Which of P, Q, G, T1 and T2 are needed: 7 electrons in 6 orbitals of the radical cation of hydrazoic acid

HN₃⁺, the radical cation of hydrazoic acid (SMILES N=[N+]=[N-], with its heavy atoms numbered from the left). It lies in the xy plane. Bond lengths in Å: N1–N2 1.17; N2–N3 1.13. We keep 7 electrons in 6 localized ROHF/cc-pVDZ orbitals of the doublet, and freeze the other 14. Filled in the mean field: 1 = πz(N2–N3), 2 = π(N2–N3), 3 = sp(N1). Half filled: 4 = pz(N1) − pz(N3). Empty: 5 = π*(N1–N2–N3), 6 = πz*(N1–N2–N3).

H = Σ h_pq E_pq + ½ Σ (pq|rs)(E_pq E_rs − δ_qr E_ps), where E_pq = a_p†a_q + b_p†b_q, and a and b annihilate up and down electrons. Our bounds are for this finite model, defined by these rounded integrals, with h_pq = h_qp, (pq|rs) = (qp|rs) = (rs|pq) and all others zero. Repulsion integrals under 6 were replaced by their mean field. All energies are in millihartree.
h11 = −3671, h22 = −3490, h33 = −3440, h44 = −3235, h55 = −3102, h66 = −3028, h14 = −87, h16 = 247, h23 = −205, h25 = 291, h35 = 21, h46 = −65
(11|11) = 563, (11|22) = 508, (11|33) = 373, (11|44) = 406, (11|55) = 504, (11|66) = 523, (22|22) = 588, (22|33) = 315, (22|44) = 352, (22|55) = 551, (22|66) = 514, (33|33) = 686, (33|44) = 523, (33|55) = 392, (33|66) = 356, (44|44) = 536, (44|55) = 396, (44|66) = 408, (55|55) = 559, (55|66) = 513, (66|66) = 555
(12|12) = 20, (13|13) = 8, (14|14) = 86, (15|15) = 15, (16|16) = 128, (23|23) = 21, (24|24) = 6, (25|25) = 158, (26|26) = 16, (34|34) = 41, (35|35) = 79, (36|36) = 11, (45|45) = 8, (46|46) = 111, (56|56) = 20
(11|14) = −35, (11|16) = −92, (11|23) = 21, (11|25) = −66, (11|35) = −46, (11|46) = −19, (22|14) = −78, (22|16) = −30, (22|23) = −7, (22|35) = −85, (22|46) = −73, (33|14) = 105, (33|16) = −22, (33|23) = 30, (33|25) = −66, (33|35) = 130, (33|46) = 122, (44|14) = 75, (44|23) = 14, (44|25) = −28, (44|35) = 61, (44|46) = 86, (55|14) = −42, (55|16) = −39, (55|25) = −23, (55|35) = −54, (55|46) = −38, (66|14) = −61, (66|16) = −16, (66|25) = 7, (66|35) = −53, (66|46) = −63
(12|15) = −7, (12|24) = −8, (12|56) = 17, (13|34) = 15, (13|36) = 6, (14|16) = −22, (14|23) = 22, (14|25) = −46, (14|35) = 57, (14|46) = 89, (15|26) = 14, (16|23) = −37, (16|25) = 109, (16|35) = 9, (16|46) = −44, (23|25) = −54, (23|35) = 7, (23|46) = 27, (24|56) = −8, (25|35) = −15, (25|46) = −69, (26|45) = −6, (34|36) = 18, (34|45) = 9, (34|56) = 9, (35|46) = 65, (36|45) = 7

We want the energy E of the lowest doublet to within 15. In which order should the standard conditions be added, and which make others redundant? The variational 2-RDM (two-electron reduced density matrix) lower bound, or bootstrap, is a semidefinite program. Its unknowns are the one- and two-body moments (expectation values), and it minimizes ⟨H⟩ under conditions that the true state meets. The moments that it finds, the minimizer, need not be those of any state. They can be taken real, and averaged over spin rotations and the changes of orbitals' signs that leave H unchanged. For an open shell, averaging over rotations makes the program smaller but the bound weaker. They obey the sum rules ⟨N⟩ = 7, ⟨E_pq N⟩ = 7⟨E_pq⟩ and ⟨S²⟩ = ¾. The usual conditions are ⟨O†O⟩ ≥ 0 for every O that removes two electrons (the P condition), adds two (Q) or moves one (G), and each splits into a singlet and a triplet block by the spin of O. We start with P alone. We leave aside doublet T2, which is by far the largest block. At each step we try several further conditions, and keep the cheapest that meets the target, or else the cheapest that gains at least half as much as the best.

For orbital 1, say, α1 = a1†a1, β1 = b1†b1, α1′ = 1 − α1, n1 = E11, m1 = 2 − n1, q1 = n1 − 1, S1 is its spin, and z1, s1 and d1 project on zero, single and double occupation. A configuration lists the number of electrons in each orbital. The upper bound comes from a truncated configuration-interaction (CI) trial state, here CISD (up to two electrons moved from 222100), at −15584.173. Its main configurations, with their weights rounded down, are 222100 91.3%, 122101 2.2%, 202120 1.2%, 112111 1.2%, 022102 0.85%, 121210 0.68%. We build several such states with the help of full CI, which is affordable here, and pick one with a small error. Full CI also guides the search, by showing how much is left to gain. Numbers are computed in floating point unless they are called proved. Proved bounds are rounded outwards. Unproved energies and gains can be off by 1 in their last digit, as we round them so that they add up. Working uses the printed numbers, an expectation value given without working uses the unrounded moments, and a 0 may be a small number rounded.

Step 1. P alone gives −18352.155, which leaves a gap of 2767.982. We show a few of the moments, rounded, in units of 10⁻³. We mostly pick ones that differ a lot from the trial state's, or that a test below depends on.
moment | meaning | trial state | minimizer
z3 | sp(N1) empty | 3 | −2146
m1m3 | holes in πz(N2–N3) times holes in sp(N1) | 7 | 3426
S1·S3 | spin correlation of πz(N2–N3) and sp(N1) | 0 | 2301
S2·S3 | spin correlation of π(N2–N3) and sp(N1) | −1 | −4677
S2·S4 | spin correlation of π(N2–N3) and orbital 4 | 0 | 13
E41 | an electron from πz(N2–N3) to orbital 4 | 67 | −821
E53 | an electron from sp(N1) to π*(N1–N2–N3) | −16 | 681
Against the trial state, the minimizer changes the terms of H that move no electrons by −737.87. Among the others, it saves most on moving an electron from sp(N1) to π*(N1–N2–N3) (−681.01), then an electron from πz(N2–N3) to orbital 4 (−654.20), then an electron from orbital 4 to πz*(N1–N2–N3) (−283.28).

To find the numbered tests, we scan thousands of simple inequalities at the minimizer, and pick a few that it breaks, favouring short ones with a large estimated gain.

(1) This tests a diagonal element of Q on sp(N1), with u = a3†b3†.
⟨u†u⟩ = ⟨α3′β3′⟩ = ⟨z3⟩ = −2146, which is impossible. The trial state gives 2.6.

(2) W = 2 S2·S3 + S2·S4 vanishes unless π(N2–N3) has an unpaired electron. If only orbital 3 has one too, W ≥ −3/2, and if only 4 has, W ≥ −¾. If both have, W is ¾ in the quartet and −¾ ± ½√3 in the doublets. So, rounding down, W ≥ −(13/8) s2.
⟨(13/8) s2 + 2 S2·S3 + S2·S4⟩ = (13/8)(776) + 2(−4677) + 13 = −8080, which is impossible. The trial state gives 32.

Erdahl's T1 condition is ⟨O†O + OO†⟩ ≥ 0 for any sum O of products of three annihilators. The three-body terms cancel. T2 is like T1, but for products of a creator followed by two annihilators. Doublet or quartet limits O to that spin.
A condition's cost is its number of Lagrange multipliers: one for an equation or inequality, and r(r + 1)/2 for each spin block with r rows, which makes 2034 for P, Q and G. Its least eigenvalue is that of its matrix at the current minimizer, in the moments' units, with a row for each distinct product of operators. Its gain is the rise in the bound when we add it and solve again.
condition | cost | least eigenvalue | gain
singlet Q | 231 | −2445 | 1639.905
triplet Q | 120 | −1365 | 1299.791
singlet G | 666 | −6254 | 2653.551
triplet G | 666 | −3596 | 1494.977
doublet T1 | 2485 | −2452 | 2443.789
quartet T1 | 210 | −1372 | 971.274
quartet T2 | 4095 | −4209 | 2372.098
We keep singlet Q, and the gap falls to 1128.077.

Step 2.
moment | meaning | trial state | minimizer
m1m3 | holes in πz(N2–N3) times holes in sp(N1) | 7 | 2840
S1·S3 | spin correlation of πz(N2–N3) and sp(N1) | 0 | 688
S2·S4 | spin correlation of π(N2–N3) and orbital 4 | 0 | 705
E41 | an electron from πz(N2–N3) to orbital 4 | 67 | 97
E43E31 | electrons from sp(N1) to orbital 4 and from πz(N2–N3) to sp(N1) | 2 | 2210

(3) An odd number of electrons in πz(N2–N3) and orbital 4 leaves a net spin. With Y = m1 − 2 m3 + q4 and T = S1 + S4, Y + 2Tz is odd, so its square is at least 1, and averaging over rotations gives 3Y² + 4T² ≥ 3.
⟨Y²⟩ = ⟨1 + m1 + 4 m3 + 2 z1 + 8 z3 − s4 − 4 m1m3 + 2 m1q4 − 4 m3q4⟩ = 1000 + 151 + 4(256) + 2(47) + 8(18) − 630 − 4(2840) + 2(1864) − 4(989) = −9805
⟨T²⟩ = ⟨¾ s1 + ¾ s4 + 2 S1·S4⟩ = ¾(57) + ¾(630) + 2(−505) ≈ −495
⟨3Y² + 4T² − 3⟩ = 3(−9805) + 4(−495) − 3000 = −34395, which is impossible. The trial state gives 437.

(4) This tests the amplitude for moving an electron from πz(N2–N3) to orbital 4 with the Q operators u = b3†b4† and v = b1†b3†.
⟨u†u⟩ = ⟨β3′β4′⟩ = ⟨¼ m3 − ¼ m3q4 + ⅓ S3·S4⟩ = ¼(256) − ¼(989) + ⅓(−194) ≈ −248, which is already impossible
⟨v†v⟩ = ⟨β1′β3′⟩ = ⟨¼ m1m3 + ⅓ S1·S3⟩ = ¼(2840) + ⅓(688) ≈ 939
⟨u†v⟩ = ⟨b4†b1β3′⟩ = ⟨⅙ E41m3 + ⅙ E43E31⟩ = ⅙(2184) + ⅙(2210) ≈ 732
For O = 2u − v, ⟨O†O⟩ = 4(−248) + 939 − 4(732) = −2981, which is impossible. The trial state gives 12.1.

condition | cost | least eigenvalue | gain
triplet Q | 120 | −691 | 707.070
singlet G | 666 | −1983 | 1084.632
triplet G | 666 | −640 | 284.428
doublet T1 | 2485 | −747 | 989.119
quartet T1 | 210 | −727 | 435.497
quartet T2 | 4095 | −1046 | 902.926
We keep triplet Q, and the gap falls to 421.007.

Step 3.
moment | meaning | trial state | minimizer
m3 | holes in sp(N1) | 18 | 395
s4 | orbital 4 singly occupied | 977 | 593
n5n6 | electrons in π*(N1–N2–N3) times electrons in πz*(N1–N2–N3) | 20 | 806
E65² | a pair from π*(N1–N2–N3) to πz*(N1–N2–N3) | 7 | 6
E61E52 | electrons from πz(N2–N3) to πz*(N1–N2–N3) and from π(N2–N3) to π*(N1–N2–N3) | −204 | −1012

(5) An orbital that is empty or doubly occupied acts as a spin ½ (Anderson's pseudospin), which adding a pair flips. W = ¼[(n5 − 1)(n6 − 1) + (E56² + E65²)] is a product of the pseudospins of π*(N1–N2–N3) and πz*(N1–N2–N3). It is ¼ or −¾ if neither is singly occupied, and otherwise 0. So W ≤ ¼(1 − s6).
⟨¼(1 − s6) − W⟩ = ⟨¼ n5 + ½ d6 − ¼ n5n6 − ½ E65²⟩ = ¼(308) + ½(146) − ¼(806) − ½(6) = −54.5, which is impossible. The trial state gives 12.

(6) This tests the amplitude for moving a pair from π(N2–N3) to π*(N1–N2–N3) with the T2 operators u = b5†a2b6, v = b5†b4a5 and w = b2†a5b6, writing (u,v) for ⟨u†v + vu†⟩.
(u,u) = ⟨α2β5′β6 + α2′β5β6′⟩ = ⟨½ n6 + ¼ m2n5 − ¼ m2n6 − ¼ n5n6 + ⅓ S2·S5 − ⅓ S2·S6 − ⅓ S5·S6⟩ = ½(305) + ¼(487) − ¼(489) − ¼(806) + ⅓(−12) − ⅓(−2) − ⅓(45) ≈ −68, which is already impossible
(v,v) = ⟨β4α5β5′ + β4′α5′β5⟩ = ⟨½ n5 − d5 − ⅔ S4·S5⟩ = ½(308) − 162 − ⅔(16) ≈ −18.7, which is already impossible
(w,w) = ⟨β2′α5β6 + β2α5′β6′⟩ = ⟨1 − ½ m2 − ½ n5 − ½ n6 + ¼ m2n5 + ¼ m2n6 + ¼ n5n6 + ⅓ S2·S5 − ⅓ S2·S6 − ⅓ S5·S6⟩ = 1000 − ½(299) − ½(308) − ½(305) + ¼(487) + ¼(489) + ¼(806) + ⅓(−12) − ⅓(−2) − ⅓(45) ≈ 971
(u,v) = ⟨−a5†b4†b6a2⟩ = ⟨−⅙ E42E56 − ⅓ E52E46⟩ = −⅙(1) − ⅓(5) ≈ −1.8
(u,w) = ⟨−a5†b5†b2a2⟩ = ⟨−½ E52²⟩ = −½(−583) = 291.5
(v,w) = ⟨b5†b6†b4b2⟩ = ⟨⅙ E52E64 − ⅙ E62E54⟩ = ⅙(734) − ⅙(−458) ≈ 199
For O = 3u + 2v − w, (O,O) = 9(−68) + 4(−18.7) + 971 + 12(−1.8) − 6(291.5) − 4(199) ≈ −2282, which is impossible. The trial state gives 675.

condition | cost | least eigenvalue | gain
singlet G | 666 | −611 | 386.858
triplet G | 666 | −79 | 25.506
doublet T1 | 2485 | −295 | 332.448
quartet T1 | 210 | −106 | 71.639
quartet T2 | 4095 | −302 | 237.383
We keep singlet G, and the gap falls to 34.149.

Step 4.
moment | meaning | trial state | minimizer
d6 | πz*(N1–N2–N3) doubly occupied | 9 | 38
q4 | excess electrons in orbital 4 | −2 | 100
s4 | orbital 4 singly occupied | 977 | 882
m1n6 | holes in πz(N2–N3) times electrons in πz*(N1–N2–N3) | 71 | 118
E61² | a pair from πz(N2–N3) to πz*(N1–N2–N3) | −176 | −300
Against the trial state, the minimizer changes the terms of H that move no electrons by +68.87. Among the others, it saves most on moving a pair from πz(N2–N3) to πz*(N1–N2–N3) (−15.77), then a pair from π(N2–N3) to π*(N1–N2–N3) (−15.39), then an electron from orbital 4 to πz*(N1–N2–N3) (−13.79).

(7) This tests the spins and occupations of πz(N2–N3), orbital 4 and πz*(N1–N2–N3) with the T1 operators u = a1a4b6, v = a1b4a6 and w = b1a4a6.
(u,u) = ⟨α1α4β6 + α1′α4′β6′⟩ = ⟨¼ m1 + ¼ n6 − ¼ m1q4 − ¼ m1n6 + ¼ q4n6 + ⅓ S1·S4 − ⅓ S1·S6 − ⅓ S4·S6⟩ = 0
(v,v) = ⟨α1β4α6 + α1′β4′α6′⟩ = ⟨¼ m1 + ¼ n6 − ¼ m1q4 − ¼ m1n6 + ¼ q4n6 − ⅓ S1·S4 + ⅓ S1·S6 − ⅓ S4·S6⟩ = 9
(w,w) = ⟨β1α4α6 + β1′α4′α6′⟩ = ⟨¼ m1 + ¼ n6 − ¼ m1q4 − ¼ m1n6 + ¼ q4n6 − ⅓ S1·S4 − ⅓ S1·S6 + ⅓ S4·S6⟩ = 7
(u,v) = ⟨−a4†b6†b4a6⟩ = ⟨⅔ S4·S6⟩ = −11
(u,w) = ⟨−a1†b6†b1a6⟩ = ⟨⅔ S1·S6⟩ = −9
(v,w) = ⟨−a1†b4†b1a4⟩ = ⟨⅔ S1·S4⟩ = −19
For O = u + v + w, (O,O) = 0 + 9 + 7 + 2(−11) + 2(−9) + 2(−19) = −62, which is impossible. The trial state gives 2.6.

(8) Let T = S1 + S4 + S6, the spin of πz(N2–N3), orbital 4 and πz*(N1–N2–N3), and X = s4 − s1 − s6. If just 4 is singly occupied, X = 1 and a spin is left over, so T² ≥ ¾. Otherwise X ≤ 0. So T² ≥ ¾X.
⟨T² − ¾X⟩ = ⟨(3/2) s1 + (3/2) s6 + 2 S1·S4 + 2 S1·S6 + 2 S4·S6⟩ = (3/2)(24) + (3/2)(26) + 2(−28) + 2(−14) + 2(−17) = −43, which is impossible. The trial state gives 91.

condition | cost | least eigenvalue | gain
triplet G | 666 | −16 | 3.027
doublet T1 | 2485 | −26 | 12.854
quartet T1 | 210 | −21 | 8.444
quartet T2 | 4095 | −27 | 12.067
We keep quartet T1, and the gap falls to 25.705.

Step 5.
moment | meaning | trial state | minimizer
m3 | holes in sp(N1) | 18 | 61
q4 | excess electrons in orbital 4 | −2 | 27
z2 | π(N2–N3) empty | 13 | 29
m2n5 | holes in π(N2–N3) times electrons in π*(N1–N2–N3) | 73 | 130
E52² | a pair from π(N2–N3) to π*(N1–N2–N3) | −216 | −320

(9) This tests the amplitude for moving two electrons from sp(N1) and πz*(N1–N2–N3) to orbital 4 and π*(N1–N2–N3) with the T1 operators u = a2b4a5, v = a2a3b6 and w = a2b3a6.
(u,u) = ⟨α2β4α5 + α2′β4′α5′⟩ = ⟨¼ m2 + ¼ n5 − ¼ m2q4 − ¼ m2n5 + ¼ q4n5 − ⅓ S2·S4 + ⅓ S2·S5 − ⅓ S4·S5⟩ = ¼(79) + ¼(93) − ¼(25) − ¼(130) + ¼(17) − ⅓(7) + ⅓(−15) − ⅓(6) ≈ −0.8, which is already impossible
(v,v) = ⟨α2α3β6 + α2′α3′β6′⟩ = ⟨½ n6 + ¼ m2m3 − ¼ m2n6 − ¼ m3n6 + ⅓ S2·S3 − ⅓ S2·S6 − ⅓ S3·S6⟩ = ½(98) + ¼(36) − ¼(53) − ¼(54) + ⅓(4) − ⅓(11) − ⅓(10) ≈ 25.6
(w,w) = ⟨α2β3α6 + α2′β3′α6′⟩ = ⟨½ n6 + ¼ m2m3 − ¼ m2n6 − ¼ m3n6 − ⅓ S2·S3 + ⅓ S2·S6 − ⅓ S3·S6⟩ = ½(98) + ¼(36) − ¼(53) − ¼(54) − ⅓(4) + ⅓(11) − ⅓(10) ≈ 30
(u,v) = ⟨−a5†b4†b6a3⟩ = ⟨−⅙ E43E56 − ⅓ E53E46⟩ = −⅙(−5) − ⅓(44) ≈ −13.8
(u,w) = ⟨a5†b4†b3a6⟩ = ⟨⅓ E43E56 + ⅙ E53E46⟩ = ⅓(−5) + ⅙(44) ≈ 5.7
(v,w) = ⟨−a3†b6†b3a6⟩ = ⟨⅔ S3·S6⟩ = ⅔(10) ≈ 6.7
For O = 4u + 2v − w, (O,O) = 16(−0.8) + 4(25.6) + 30 + 16(−13.8) − 8(5.7) − 4(6.7) ≈ −174, which is impossible. The trial state gives 133.

(10) This tests the amplitude for moving an electron from πz(N2–N3) to orbital 4 with the T2 operators u = b1†a1a4, v = b2†a1a2 and w = b5†a1a5.
(u,u) = ⟨α1β1′α4 + α1′β1α4′⟩ = ⟨½ m1 − z1 + ⅔ S1·S4⟩ = ½(79) − 23 + ⅔(−21) = 2.5
(v,v) = ⟨α1α2β2′ + α1′α2′β2⟩ = ⟨½ m2 − z2 + ⅔ S1·S2⟩ = ½(79) − 29 + ⅔(−9) = 4.5
(w,w) = ⟨α1α5β5′ + α1′α5′β5⟩ = ⟨½ n5 − d5 + ⅔ S1·S5⟩ = ½(93) − 34 + ⅔(7) ≈ 17.2
(u,v) = ⟨−a4†b2†b1a2⟩ = ⟨⅙ E41m2 − ⅓ E42E21⟩ = ⅙(0) − ⅓(−16) ≈ 5.3
(u,w) = ⟨−a4†b5†b1a5⟩ = ⟨−⅙ E41n5 − ⅓ E51E45⟩ = −⅙(−1) − ⅓(−10) = 3.5
(v,w) = ⟨−a2†b5†b2a5⟩ = ⟨⅔ S2·S5⟩ = ⅔(−15) = −10
For O = 2u − 2v − w, (O,O) = 4(2.5) + 4(4.5) + 17.2 − 8(5.3) − 4(3.5) + 4(−10) ≈ −51, which is impossible. The trial state gives 55.

condition | cost | least eigenvalue | gain
triplet G | 666 | −14 | 1.680
doublet T1 | 2485 | −24 | 6.539
quartet T2 | 4095 | −17 | 5.905
We keep doublet T1, and the gap falls to 19.166.

We stop here, at our limit of five steps.

The bound falls short of the target.

T2′ extends T2 by letting each of its two squares add its own single annihilators, on any of the same orbitals, to O.
We are left with singlet P, triplet P, singlet Q, triplet Q, singlet G, quartet T1 and doublet T1, which cost 4063 and leave 19.166. For comparison, P, Q and G leave 31.122, and all nine blocks leave 18.251. Adding all of T2′ to those, at a cost of 30201, would leave 8.891.

For the member of the multiplet with Sz = S, which S₊ annihilates, instead of the average over rotations, P, Q and G alone would cost 5772 and leave an energy gap of 18.071.

For the conditions that we kept, the Lagrange multipliers write H as a constant plus terms with nonnegative expectation values (a sum-of-squares certificate, too long to print). Rounding them and the trial state, checking in exact arithmetic and rounding the result outwards proves −15603.340 ≤ E ≤ −15584.173.
Evaluating the certificate in the trial state shows where the remaining gap is, rounded so as to add up: 0.335 in singlet P, 2.309 in singlet Q, 0.500 in triplet Q, 11.849 in singlet G, 1.179 in quartet T1 and 2.994 in doublet T1. The other condition has under 0.001. Full CI gives −15590.732, so 6.559 of the gap is the trial state's own error.